A moment bootstrap for the Hubbard model on the three-leg ladder at n = 1

Spin-½ electrons move on an infinite one-dimensional lattice with sites A, B and C in each cell. Each cell's bonds, with the far end's cell offset in brackets, are of three types:
  α (legs): A–A(1), C–C(1), with t = 1
  β (legs): B–B(1), with t = 1
  γ (rungs): A–B, B–C, with t = 0.5
Coordination numbers are 3 for A and C, and 4 for B.

  H = −Σ_bonds t T_ij + Σ_sites (U/2) q_i²,

with T_ij = Σ_σ (c†_iσ c_jσ + h.c.) and q_i = n_i − 1. Here U = 6. There is n = 1 electron per site, and e is the ground-state energy per site. Which families of operators raise the lower bound on e most?

Bounds on e are rounded outwards (lower ones down, upper ones up). Gaps and percentages come from the rounded bounds.

For any operators O_a, the matrix ⟨O_a† O_b⟩ is positive semidefinite. The expectation values (moments) of a ground state averaged over the symmetries of H, particle–hole included, obey this. So the least energy of all symmetric moments that do, and that have the given density, is a lower bound, which a sum of squares certifies. Sites are named by position, so B1 is site B of cell 1. The equations of motion
  [c↑(A1), H] = −[c↑(A0) + c↑(A2)] + 6(n↓(A1) − ½) c↑(A1) − 0.5 c↑(B1),
  [c↑(B1), H] = −[c↑(B0) + c↑(B2)] − 0.5 [c↑(A1) + c↑(C1)] + 6(n↓(B1) − ½) c↑(B1)
suggest which O to try.

Positive density matrices on single bonds, kept throughout, give e ≥ −1.5596. At that optimum the amplitudes g = ⟨c†_i↑ c_j↑⟩ around site B have Σg² = 4 × 0.436² ≈ 0.760, above Pauli's limit ⟨n↑⟩(1 − ⟨n↑⟩) = 0.500 × 0.500 ≈ 0.250. Operators are taken from windows: those of radius 0 to 2, counted in bonds, around the sites A0 B0 A1 B1 A2 B2 A3 B3 hold 8, 16 and 22 sites. Taking as O every c_i and c†_i in the largest window gives −1.0614. That optimum has Σg² = 2 × 0.242² + 2 × 0.169² ≈ 0.174. The site is empty, spin up, spin down or doubly occupied with probabilities 0.0312, 0.4688, 0.4688 and 0.0312, for which Cauchy–Schwarz allows 0.4688(√0.0312 + √0.0312)² ≈ 0.059, so no state has these moments. Adding b_iσ = (2n_i,−σ − 1)c_iσ gives −0.5861. With windows of radius 0, 1 and 2 this bound is −0.6238, −0.5878 and −0.5861.

Upper bounds come from trial states. Uncorrelated sites, filled at random so as to minimize just the on-site terms, have energy 0. A Hartree–Fock state in a doubled cell (local spins up to 0.44, hardly any net spin) gives e ≤ −0.3691. Matrix-product states of bond dimension 16, 40 and 100 give e ≤ −0.3589, −0.4290 and −0.4437. A gap is the distance from a lower bound to −0.4437, relative to the energy 0.4437 gained over the uncorrelated sites.

Each round now tries every remaining family and keeps the best. One-site operators fill the window of radius 1, and the others that of radius 0, which has 10 bonds. Here a pair i, j is a bond; a triple i, j, k is any three connected sites; l is two bonds from i; S is the spin. Adjoints and all spin components are included. The 4-site ρ is the density matrix of the sites A0 B0 A1 B1. A ground state also has ⟨[H, O]⟩ = 0, which is tried for number-conserving O of low degree whose equation needs no new moments. Trials above a size limit were skipped. Each entry is the rise of the rounded lower bound, in percent of the distance 0.1424 from −0.5861 to the upper bound, and 0 stands for anything under 0.05.
family | new moments at first | round 1 | round 2 | round 3 | round 4 | round 5 | round 6
{n_i, n_i², S_i, c†_i c_j} | 141 | 0 | 0 | 0 | 0.3 | 0.3 | 0.4
{c_i c_i, c_i c_j} | 50 | 0 | 0 | 0 | 0 | 0 | 0.1
q_i c_j | 103 | 10.7 | 0.7 | 0.5 | 0.4 | 0.5 | kept
S_i c_j | 125 | 43.9 | kept | kept | kept | kept | kept
c†_i c_j c_j | 101 | 3.1 | 0.4 | 0.8 | 0.4 | kept | kept
S_i S_j | 40 | 0 | 0 | 0 | 0 | 0 | 0
{c†_i b_j, b†_i b_j} | 238 | 0 | 0 | 0 | 0 | 0 | 0
S_i b_j | 125 | 28.6 | 13.3 | kept | kept | kept | kept
c†_i c_j c_k | 932 | 8.3 | 5.4 | not tried | not tried | not tried | not tried
c_i c_l | 44 | 0 | 0 | 0 | 0 | 0 | 0
q_i c_l | 128 | 0.7 | 0.2 | 0.3 | 0.2 | 0.3 | 0.8
S_i c_l | 165 | 13.6 | 7.0 | 5.7 | kept | kept | kept
4-site ρ | 260 | 0 | 1.3 | 1.1 | 0.4 | 0.4 | 0.4
⟨[H, O]⟩ = 0 | 0 | 0 | 0.1 | 0.4 | 0.3 | 0.4 | 0.9
Once S_i c_j is in, the gain from 4-site ρ grows from 0% to 1.3%. Once q_i c_j is in, the gain from ⟨[H, O]⟩ = 0 grows from 0.4% to 0.9%. Most of what q_i c_j offered in round 1 is also supplied by S_i c_j.

In the ladder each row adds to those above it. The last columns are some uncertified means at one optimum. Sums and limits use their unrounded values.
added | moments | largest matrix | seconds for this solve alone | lower bound | gap | q_i² on A and C | T_ij on α | T_ij on β | T_ij on γ | S_i·S_j on γ | Σg² | its Cauchy–Schwarz limit
bonds only | 20 | 4 | <0.1 | −1.5596 | 251% | 0.255 | 1.743 | 1.743 | 1.743 | −0.559 | 0.760 | 0.190
c_i | 32 | 22 | <0.1 | −1.0614 | 139% | 0.086 | 1.121 | 0.968 | 0.677 | −0.543 | 0.174 | 0.059
b_i | 62 | 44 | <0.1 | −0.5861 | 32% | 0.122 | 0.856 | 0.822 | 0.327 | −0.318 | 0.098 | 0.109
S_i c_j | 187 | 64 | <0.1 | −0.5236 | 18% | 0.133 | 0.836 | 0.812 | 0.289 | −0.120 | 0.093 | 0.116
S_i b_j | 375 | 84 | 0.2 | −0.5047 | 14% | 0.136 | 0.827 | 0.815 | 0.281 | −0.149 | 0.093 | 0.121
S_i c_l | 655 | 104 | 0.6 | −0.4966 | 12% | 0.134 | 0.820 | 0.801 | 0.259 | −0.115 | 0.089 | 0.117
c†_i c_j c_j | 868 | 124 | 1 | −0.4960 | 12% | 0.134 | 0.819 | 0.800 | 0.259 | −0.116 | 0.088 | 0.117
q_i c_j | 1109 | 144 | 2 | −0.4953 | 12% | 0.133 | 0.818 | 0.798 | 0.259 | −0.116 | 0.088 | 0.117
⟨[H, O]⟩ = 0 | 1109 | 144 | 1 | −0.4940 | 11% | 0.134 | 0.823 | 0.803 | 0.243 | −0.115 | 0.088 | 0.117
A spin with four neighbours has Σ_j S_i·S_j ≥ −1.5. In the row 'b_i', site B holds a spin with probability 0.876, which allows −1.314, yet the sum is −1.628. The later rows respect this to 0.01 at that site.

From the bound −0.4940 after round 6, leaving out c_i costs 0.1337; b_i costs 0.1278; S_i b_j costs 0.0120; S_i c_j costs 0.0118; S_i c_l costs 0.0073; c†_i c_j c_j costs 0.0017; q_i c_j costs 0.0015; ⟨[H, O]⟩ = 0 costs 0.0013.

The gap 0.0503 of the best bound splits among the terms of H by the difference of their uncertified means:
term | coefficient per site | mean in the bound | in the best trial state | part of the gap
q_i² on A and C | 2 | 0.1336 | 0.1183 | −0.031
q_i² on B | 1 | 0.1357 | 0.1226 | −0.013
T_ij on α bonds | −2/3 | 0.8226 | 0.7367 | 0.057
T_ij on β bonds | −1/3 | 0.8030 | 0.7192 | 0.028
T_ij on γ bonds | −1/3 | 0.2426 | 0.2162 | 0.009

Result: −0.4940 ≤ e ≤ −0.4437, a gap of 11%. The best mean-field energy found, −0.3691, is too high by 0.0746 to 0.1249.